Thermal correlation of the spin-½ Kitaev–Heisenberg model on the hyperoctagon lattice at T = 16

The infinite hyperoctagon lattice has sites A, B, C and D in each cell (x,y,z). With a bare letter meaning cell 0, the bonds of type 1 are the translates of A–B and C–D(0,1,0); those of type 2 are the translates of A–C(1,0,0) and B–D; those of type 3 are the translates of A–D(0,0,−1) and B–C. Each site has Pauli matrices X, Y, Z, and H is the sum of −2 XᵢXⱼ + YᵢYⱼ + ZᵢZⱼ over bonds of type 1, XᵢXⱼ − 2 YᵢYⱼ + ZᵢZⱼ over bonds of type 2 and XᵢXⱼ + YᵢYⱼ − 2 ZᵢZⱼ over bonds of type 3. Bound ⟨X₁X₂⟩, where spin 1 is on A and spin 2 is on B, in any equilibrium state at temperature T = 16 that has all of H's symmetries.

Bounds are rounded outwards (lower ones down, upper ones up), unless marked "about". Gaps come from the printed numbers.

In equilibrium no local operator a can lower the free energy, which gives the energy–entropy balance ⟨a†[H,a]⟩/T ≥ ⟨a†a⟩ ln(⟨a†a⟩/⟨aa†⟩). The right side is convex, and so at least its tangent (1 + t)⟨a†a⟩ − c⟨aa†⟩ whenever c ≥ eᵗ.

Number the nearby sites 3 = C(1,0,0), 4 = D(0,0,−1), 5 = D, 6 = C. Then [H, X₁] = −2iZ₁Y₂ + 2iY₁Z₂ + 4iZ₁Y₃ + 2iY₁Z₃ − 2iZ₁Y₄ − 4iY₁Z₄ and [H, Z₁] = 4iY₁X₂ + 2iX₁Y₂ − 2iY₁X₃ − 4iX₁Y₃ − 2iY₁X₄ + 2iX₁Y₄, and so on. Symmetry, with complex conjugation, reduces the averages needed below to m₁ = ⟨X₁X₂⟩, m₂ = ⟨Z₁Z₂⟩, m₃ = ⟨X₂X₃⟩ and m₄ = ⟨Z₂Z₃⟩. Each inequality is scaled to whole numbers.

For a lower bound:
a = −iY₂ + X₁Z₂ + iY₁ − Z₁X₂ has ⟨a†a⟩ = 4 − 4m₁ − 8m₂, ⟨aa†⟩ = 4 + 4m₁ and ⟨a†[H,a]⟩ = −8 + 40m₁ − 16m₂ − 16m₃ + 16m₄, and with t = 0, c = 1 gives −1 + 21m₁ + 14m₂ − 2m₃ + 2m₄ ≥ 0.
a = −iY₂ + X₁Z₂ − iY₁ + Z₁X₂ has ⟨a†a⟩ = 4 − 4m₁ + 8m₂, ⟨aa†⟩ = 4 + 4m₁ and ⟨a†[H,a]⟩ = −24 + 56m₁ − 80m₂ + 48m₃ − 16m₄, and with t = −1/8, c = 23/26 gives −19 + 137m₁ − 156m₂ + 39m₃ − 13m₄ ≥ 0.
The positive operator (1 − X₂X₃)(1 − Y₂Y₃) gives 1 − 2m₃ − m₄ ≥ 0.
Added with weights 11, 1, 8, these make −22 + 368m₁ − 2m₂ + m₃ + m₄ ≥ 0. As no m exceeds 1 in size, m₁ ≥ 9/184, about 0.049.

For an upper bound:
a = −Y₁Y₂ − Z₁Z₂ has ⟨a†a⟩ = 2 − 2m₁, ⟨aa†⟩ = 2 − 2m₁ and ⟨a†[H,a]⟩ = 16m₁ − 24m₂ + 16m₃, and with t = 0, c = 1 gives 2m₁ − 3m₂ + 2m₃ ≥ 0.
a = −iY₂ − X₁Z₂ + iY₁ + Z₁X₂ has ⟨a†a⟩ = 4 + 4m₁, ⟨aa†⟩ = 4 − 4m₁ − 8m₂ and ⟨a†[H,a]⟩ = 8 + 40m₁ − 32m₂ − 16m₃, and with t = 1/4, c = 9/7 gives 9 − 107m₁ − 172m₂ − 14m₃ ≥ 0.
a = −iY₂ − X₁Z₂ − iY₁ − Z₁X₂ has ⟨a†a⟩ = 4 + 4m₁, ⟨aa†⟩ = 4 − 4m₁ + 8m₂ and ⟨a†[H,a]⟩ = 24 + 56m₁ − 32m₂ − 16m₃, and with t = 1/2, c = 5/3 gives 13 − 55m₁ + 68m₂ − 6m₃ ≥ 0.
Added with weights 65, 4, 13, these make 205 − 1013m₁ + m₂ − 4m₃ ≥ 0. As no m exceeds 1 in size, m₁ ≤ 210/1013, about 0.207.

Imposing this for every a on k connected sites, at 12 equally spaced t up to ±0.55, with stationarity and positive density matrices on k + 1 sites, is a semidefinite program. Gaps are relative to a 14-site cluster's uncertified 0.12.
k | shapes of k sites | unknown averages | m₁ ≥ | m₁ ≤ | gap | time
1 | 1 | 2 | −1.000 | 1.000 | 1667% | 0.08 s
2 | 1 | 4 | 0.064 | 0.197 | 111% | 0.1 s
3 | 1 | 41 | 0.090 | 0.155 | 54% | 0.7 s

At k = 3, the range is [−0.578, 0.578] without the balance inequalities, [0.090, 0.233] with only the negative t, [0.080, 0.156] with only the positive t, and [0.089, 0.157] with four t up to ±0.45. Leaving out stationarity changes neither end by as much as 0.001. At other temperatures, with the t spaced to suit, it is [0.028, 0.034] at T = 64, [0.053, 0.071] at T = 32, [0.131, 0.337] at T = 8 and [0.150, 0.555] at T = 4.